Is there a bond in the 3dπ state of an electron and the charges 1.2 and 0.8?

An electron in ℝ³ has H = −½Δ − 1.2/r_A − 0.8/r_B in atomic units, with A and B fixed R apart. In ξ = (r_A+r_B)/R and η = (r_B−r_A)/R, the level that becomes 3d in the united atom, 3dπ, has axial angular momentum m = 1, no node in ξ and one node in η. With its energy E(R), does W = E + 0.96/R have a well, or dip under its limit at infinite R?

Bounds are rounded outwards (lower ones down, upper ones up), with the well's depth rounded down and distances after "good to" up. The percentage comes from the printed numbers.

2pπ and 3dπ never cross, so at large R they end at −9/50 (n = 2 on A) and −2/25 (n = 2 on B) (in a tie B's state is lower, as it feels the larger neighbour), 3dπ with parabolic numbers n₁ = 0, n₂ = 0. There W ≈ −2/25 − 6/(25R) + 45/(4R³) (uncertified), which attracts at long range through the charges 1.2 and −0.2 of the fragments.

With E = −2p²/R², 2r_Ar_B(H−E) is the sum of X = −∂(ξ²−1)∂ + 1/(ξ²−1) + p²(ξ²−1) − 2Rξ on ξ > 1 and Y = −∂(1−η²)∂ + 1/(1−η²) + p²(1−η²) − 0.4Rη on |η| < 1. X's lowest eigenvalue α and Y's second β grow with p and cancel at the level, so 3dπ lies above a trial energy exactly when α + β > 0 there. On Laguerre and Legendre series, X and Y are diagonal plus a sum of squares. Dropping the squares beyond a cut gives exact floors under α and β, and zeroing the coefficients beyond it gives ceilings.
An uncertified scan of the curve suggests three distances, and their energies the trial value W = −0.1, where p² = 0.48R + 0.05R²:
R = 10, p² ≈ 9.8000: α ≥ −12.29 and β ≥ 12.34, so α + β ≥ 0.05.
R = 12, p² ≈ 12.960: α ≤ −14.70 and β ≤ 14.63, so α + β ≤ −0.07.
R = 14, p² ≈ 16.520: α ≥ −17.09 and β ≥ 17.17, so α + β ≥ 0.08.
So W is under −0.1 at 12 but above it at 10 and 14, and has a minimum between. Shorter cuts at N Laguerre and L Legendre terms show how many that takes:
N | L | W(10) ≥ | W(12) ≤ | W(14) ≥ | well? | time
2 | 3 | −0.1524 | −0.0965 | −0.2191 | undecided | 4 ms
2 | 5 | −0.1013 | −0.1005 | −0.1041 | undecided | 5 ms
2 | 7 | −0.0995 | −0.1006 | −0.0996 | yes | 5 ms
3 | 9 | −0.0994 | −0.1007 | −0.0994 | yes | 5 ms

Closer triples narrow it. W(11.6) is at least 2.6×10⁻⁵ under W(11.4) and 5.7×10⁻⁶ under W(11.8). W(11.66) is at least 1.9×10⁻⁷ under W(11.64) and 1.1×10⁻⁷ under W(11.68). So a minimum lies within 0.02 of 11.66, where W ≤ −0.1007.

Here are more enclosures along 3dπ. The kinetic energy T, and W's slope, which the virial theorem gives as −(W+T)/R from unrounded values, are uncertified.
R | E | W + 2/25 | T | slope
7 | [−0.2174, −0.2173] | [−0.0003, −0.0001] | 0.172 | −0.013
9.3 | [−0.2007, −0.2006] | [−0.0175, −0.0173] | 0.130 | −0.0035
11.6 | [−0.1836, −0.1835] | [−0.0209, −0.0207] | 0.101 | −5×10⁻⁵
15 | [−0.1623, −0.1622] | [−0.0183, −0.0182] | 0.0809 | 0.0012
19 | [−0.1443, −0.1442] | [−0.0138, −0.0136] | 0.0753 | 0.00097
29 | [−0.1214, −0.1213] | [−0.0083, −0.0081] | 0.0796 | 0.00030
40 | [−0.1100, −0.1099] | [−0.0060, −0.0059] | 0.0800 | 0.00015

To cover the gaps between these points, note that the product RE falls as R grows, with slope −T. So a floor under E at R keeps W ≥ −0.12 inwards as far as (RE + 0.96)/(−0.12):
E(40) ≥ −0.11 gives RW ≥ −3.44, good to 29.
E(29) ≥ −0.122 gives RW ≥ −2.578, good to 21.5.
E(21.5) ≥ −0.137 gives RW ≥ −1.9855, good to 16.6.
E(16.6) ≥ −0.155 gives RW ≥ −1.613, good to 13.5.
E(13.5) ≥ −0.171 gives RW ≥ −1.3485, good to 11.3.
E(11.3) ≥ −0.186 gives RW ≥ −1.1418, good to 9.6.
E(9.6) ≥ −0.199 gives RW ≥ −0.9504, good to 8.
E(8) ≥ −0.211 gives RW ≥ −0.728, good to 6.1.
E(6.1) ≥ −0.223 gives RW ≥ −0.4003, good to 3.4.
E(3.4) ≥ −0.23 gives RW ≥ 0.178, good to 0.
That is 10 steps. W ≥ −0.104 takes 26 steps (0.1 s). W ≥ −0.1013 takes 64 steps (0.3 s).

So the least W for R ≤ 40 is in [−0.1013, −0.1007], a gap of 2.9% of the depth 0.0207 that comes next. 3dπ is bound by at least 0.0207 hartree (0.56 eV) against −2/25. Multiplying both charges by t, at R/t, multiplies E by t² and the repulsion by t³, so it stays bound for t < 1 + 0.0207×11.66/0.96, which is at least 1.25.